He₂³⁺ at a bond length of 8, lowest πu state: a short moment bootstrap, with its complete proof

An electron moves around two fixed nuclei on the z axis: A, of charge 2, at z = −4, and B, of charge 2, at z = 4. Its distances are a from A and b from B. E is the lowest level with angular momentum 1 about the z axis. In atomic units, without the constant Coulomb energy between A and B,
  H = −∇²/2 + V, with V = −2/a − 2/b.
A large variational calculation gives a computed E, which guides the searches but is not used in the proofs. The task is to bound E from both sides without a basis set, by a proof that can be checked by hand.

Use the prolate spheroidal coordinates λ = (a + b)/8 and μ = (a − b)/8, and let p = λ² − μ², so that λ ≥ 1, −1 ≤ μ ≤ 1 and V = −λ/p. The lowest state is unique and has no nodes beyond those that its symmetry forces, so it is χ times a function of λ and μ that is even in μ, where χ = x + iy. As ∇²χ = 0, ∇²(χf) = χΔf, where Δf = ∇²f + 2∇χ·∇f/χ. Then
  |∇λ|² = (λ² − 1)/(16p), |∇μ|² = (1 − μ²)/(16p), ∇λ·∇μ = 0, Δλ = λ/(4p), Δμ = −μ/(4p).

Let ψ be the lowest state, ⟨X⟩ the mean of X with weight |ψ|², and g = ∇ ln(ψ/χ). For any function f, ⟨f(H − E)⟩ = 0, which after integrating by parts reads
  ⟨f|g|²/2 + f(V − E) − Δf/4⟩ = 0.
For any vector field Y, integrating by parts gives
  ⟨Y·g + div Y/2⟩ = 0,
where div includes the weight |χ|², so that div(h∇v) = ∇h·∇v + hΔv. Here Y and ∇f must stay bounded near the charges, have no jumps, and grow at most like a power, so that no boundary term is left. The bootstrap keeps a few of these identities, forgets that they come from a wave function, and allows any probability distribution of the configuration and of g that satisfies them. The bound is the lowest energy of any allowed distribution. An identity that this distribution already satisfies can't improve it alone. One that it violates may not either, if other distributions tie with it. To prove a bound, add the identities with multipliers, so that f and Y become sums. Completing the square in g gives
  ⟨f(V − E) − Δf/4 + div Y/2 − |Y|²/(2f)⟩ ≤ 0, provided that f ≥ 0.
So if the function in these brackets is nowhere negative with E₀ in place of E, then (E − E₀)⟨f⟩ ≥ 0, and E ≥ E₀. “Proved” means that this was verified rigorously for all configurations by Bernstein subdivision. Proved bounds are rounded outwards, the window comes from the printed bounds, and its percentage is rounded up. Limits are for ε → 0⁺, and a vanishing probability can still add to a mean that is large there. The distributions are rounded, so they meet even the kept identities only to within about 3% of their terms.

Each round scans a list of 15 simple identities for single additions, taking each f with its matching Y. It also looks for groups, by adding all the identities up to some degree and, if they gain, dropping the least useful in turn. It sets aside additions that gain too little, are numerically doubtful, or would make more than 8 identities in all. Of the rest it keeps the one with the largest estimate of ln(old gap/new gap)/(n + 1), even if another has a better bound. Here n is the number of identities added, and the gap is to the computed E. Any other additions shown are picked afterwards, and only if their bounds are worse and don't nearly tie. The tests on the distributions also come afterwards, and play no part in the choice.

Start with (1) and (2):
  (1) f = 1: ⟨|g|²⟩/2 − ⟨λ/p⟩ − E = 0.
  (2) Y = ∇λ: ⟨∇λ·g⟩ + ⟨λ/p⟩/8 = 0.
With f = 1 and Y = 8∇λ, E ≥ −2 is proved.
The allowed distribution with the lowest energy is about this one (computed), which no wave function has:
  probability 1 at λ = 1.5, μ = 1 (on the axis, 2.0 from B), with g = −8∇λ
  probability 5.6ε at λ = 1 + ε, μ = 1 (at B), with g = −8∇λ

Round 1. Some of the candidate identities, tested on this distribution with E = −2:
  (3) f = λ: ⟨λ|g|²⟩/2 − ⟨λ/p⟩/16 − ⟨λ²/p⟩ − E⟨λ⟩ = 0.
    Here the left side is 3.00 − 0.25 − 4.60 + 3.00 ≈ 1.15.
  (4) Y = λ∇λ: ⟨λ∇λ·g⟩ + 5⟨λ²/p⟩/32 − ⟨1/p⟩/32 = 0.
    Here the left side is −0.750 + 0.719 − 0.113 ≈ −0.144.
  (5) f = λ²: ⟨λ²|g|²⟩/2 + ⟨1/p⟩/32 − 5⟨λ²/p⟩/32 − ⟨λ³/p⟩ − E⟨λ²⟩ = 0.
    Here the left side is 4.50 + 0.11 − 0.72 − 5.50 + 4.50 ≈ 2.89.
  (6) Y = λ²∇λ: ⟨λ²∇λ·g⟩ + 3⟨λ³/p⟩/16 − ⟨λ/p⟩/16 = 0.
    Here the left side is −1.13 + 1.03 − 0.25 ≈ −0.35.
  (7) Y = μ∇μ: ⟨μ∇μ·g⟩ + ⟨1/p⟩/32 − 5⟨μ²/p⟩/32 = 0.
    Here the left side is 0 + 0.113 − 0.563 ≈ −0.450.
  (8) f = μ²: ⟨μ²|g|²⟩/2 − ⟨1/p⟩/32 + 5⟨μ²/p⟩/32 − ⟨λμ²/p⟩ − E⟨μ²⟩ = 0.
    Here the left side is 2.00 − 0.11 + 0.56 − 4.00 + 2.00 ≈ 0.45.
  (9) Y = μ²∇λ: ⟨μ²∇λ·g⟩ + ⟨λμ²/p⟩/8 = 0.
    Here the left side is −0.500 + 0.500 ≈ 0.000.
Adding identities to those kept so far would give (computed):
  (3) and (4): no gain (meaning under about 1% of what is left to gain)
  (5) and (6): no gain
  (7): E ≥ −0.80
  (8) and (9): E ≥ −1.60
Keep (7). With f = 1 and Y = 4.5∇λ − 4.3μ∇μ, E ≥ −0.804 is proved.
The allowed distribution with the lowest energy is about this one (computed), which no wave function has:
  probability 1 at λ = 1.248, μ = 0.78 (1.9 from B), with g = −4.5∇λ + 3.35∇μ

Round 2. Some of the candidate identities, tested on this distribution with E = −0.804:
  (9) as above.
    Here the left side is −0.101 + 0.100 ≈ −0.001.
  (3) as above.
    Here the left side is 0.64 − 0.08 − 1.64 + 1.00 ≈ −0.08.
  (4) as above.
    Here the left side is −0.206 + 0.256 − 0.033 ≈ 0.017.
  (10) Y = λμ∇μ: ⟨λμ∇μ·g⟩ + ⟨λ/p⟩/32 − 5⟨λμ²/p⟩/32 = 0.
    Here the left side is 0.084 + 0.041 − 0.125 ≈ 0.000.
  (11) Y = μ³∇μ: ⟨μ³∇μ·g⟩ + 3⟨μ²/p⟩/32 − 7⟨μ⁴/p⟩/32 = 0.
    Here the left side is 0.0410 + 0.0601 − 0.0853 ≈ 0.0158.
Adding identities to those kept so far would give (computed):
  (9): no gain
  (3) and (4): E ≥ −0.800
  (10): no gain
  (11): E ≥ −0.776
Keep (11). With f = 1 and Y = 4.36∇λ + (2μ³ − 5.73μ)∇μ, E ≥ −0.777 is proved.
The allowed distribution with the lowest energy is about this one (computed), which no wave function has:
  probability 0.89 at λ = 1.255, μ = 0.69 (2.3 from B), with g = −4.36∇λ + 3.3∇μ
  probability 0.11 at λ = 1.26, μ = 1 (on the axis, 1.0 from B), with g = −4.36∇λ + 3.73∇μ

Round 3. Some of the candidate identities, tested on this distribution with E = −0.777:
  (9) as above.
    Here the left side is −0.0904 + 0.0900 ≈ −0.0004.
  (8) as above.
    Here the left side is 0.266 − 0.031 + 0.089 − 0.720 + 0.415 ≈ 0.019.
  (3) as above.
    Here the left side is 0.61 − 0.08 − 1.57 + 0.98 ≈ −0.06.
  (4) as above.
    Here the left side is −0.197 + 0.246 − 0.031 ≈ 0.018.
Adding identities to those kept so far would give (computed):
  (8) and (9): E ≥ −0.7682
  (3) and (4): E ≥ −0.7760
Keep (8) and (9). Leaving one of them out would give, for example (computed):
  (9) alone: no gain
  (8) alone: no gain
With none left out, the optimum is near f = 1 + 2.08μ² and Y = (4.33 + 9μ²)∇λ + (−6.21μ − 3.32μ³)∇μ.
The search goes on, and adds identities in one more round. A short proof is then sought for each round in turn, from the last back, and this is the latest round that gives one. The best bound proved along the way, by Bernstein subdivision, is E ≥ −0.7636, with f = 1 + 0.93μ² − 0.7μ⁴ and Y = (4.3 + 4μ² − 3μ⁴)∇λ + (1.7μ³ − 6.94μ)∇μ.

For a short proof, settle for E₀ = −0.77. Try larger and larger scales for the multipliers, rounding them to whole numbers one at a time and optimizing the rest again. The shortest proof found has f = 12 + 25μ² and Y = (52 + 108μ²)∇λ + (−75μ − 40μ³)∇μ. Then
  Δf = 25(1 − 5μ²)/(8p)
  div Y = −(75 − 208λ − 255μ² − 432λμ² − 280μ⁴)/(16p)
  |Y|² = (52 + 108μ²)²(λ² − 1)/(16p) + (1 − μ²)(−75μ − 40μ³)²/(16p)
  U = f(V − E₀) − Δf/4 + div Y/2 = 0.005(154p(12 + 25μ²) − 25(25 + 44λ − 95μ² + 92λμ² − 70μ⁴))/p
No term of f is negative, so it remains to show that 2fU ≥ |Y|². Multiply by D = 400(λ² − μ²), which is positive:
  2DU = −2500 − 4400λ + 7392λ² + 2108μ² − 9200λμ² + 15400λ²μ² − 8400μ⁴
  D|Y|² = −67600 + 67600λ² − 140175μ² + 280800λ²μ² − 282225μ⁴ + 291600λ²μ⁴ − 110000μ⁶ − 40000μ⁸
  N = D(2fU − |Y|²) = 37600 − 52800λ + 21104λ² + 102971μ² − 220400λμ² + 88800λ²μ² + 234125μ⁴ − 230000λμ⁴ + 93400λ²μ⁴ − 100000μ⁶ + 40000μ⁸
N/(Df²) is lowest near λ = 1.3, μ = 0.58, so try simple squares, including some that are small there, along with factors that can't be negative in any configuration, and choose among them by linear programming:
  N = 10(130 + 551μ² + 575μ⁴)(5 − 4λ)² + 4180(1 − 3μ²)²(1 − μ²)² + 34(1 − 8μ⁴)² + 67(4 − 3λ)²/2 + μ²(639 + 1400μ²)(λ² − 1) + 350(1 − μ²)² + 4λ + 5λ²/2 + λ²μ² + 9μ⁴ + 320μ⁶ + 204μ⁸
In the final forms, every term is a product of squares and of factors that are nonnegative in the allowed ranges, so N ≥ 0 everywhere, and E ≥ −0.77.

For an upper bound, try ψ = χP exp(−S), with S = αλ and P a polynomial. With the parameters optimized (computed), a constant polynomial gives −0.6621.
For one more term in it, seven candidates are tried. The best, and a few of those that do clearly worse, would give:
  μ⁴: −0.7496
  λ²: −0.6621
  λμ²: −0.7402
Keep μ⁴.
The other six are tried for the next term, and are listed in the same way:
  λμ²: −0.7544
  λ²μ²: −0.7541
  μ²: −0.7545
  λ²: −0.7496
  λ³: −0.7496
Keep μ².

Take S = 13λ/3 and P = 1 + 8μ⁴ + 3μ². By the variational principle E ≤ ⟨WP² + |∇P|²/2⟩/⟨P²⟩, where ⟨X⟩ is now the mean of X with weight |χ|² exp(−2S). Here
  W = V + ΔS/2 − |∇S|²/2 = (169 − 132λ − 169λ²)/(288p)
  P² = 1 + 6μ² + 25μ⁴ + 48μ⁶ + 64μ⁸
  |∇P|²/2 = (9μ² + 87μ⁴ + 160μ⁶ − 256μ⁸)/(8p)
The volume element times |χ|² is proportional to (1 − μ²)(λ² − 1)(λ² − μ²), with μ from 0 to 1 and λ from 1 to ∞. Every integrand is then a polynomial times exp(−kλ), and the integrals Aₙ of λⁿ exp(−kλ) obey Aₙ = A₀ + nAₙ₋₁/k.
With the exact means, ⟨P²⟩ ≈ 6.3923 and ⟨WP² + |∇P|²/2⟩ ≈ −4.8225, which proves E ≤ −0.7544.

Together, −0.77 ≤ E ≤ −0.7544, a window of 0.0156. The continuum for this symmetry starts at 0, so the state is bound, and the window is at most 2.1% of its binding energy.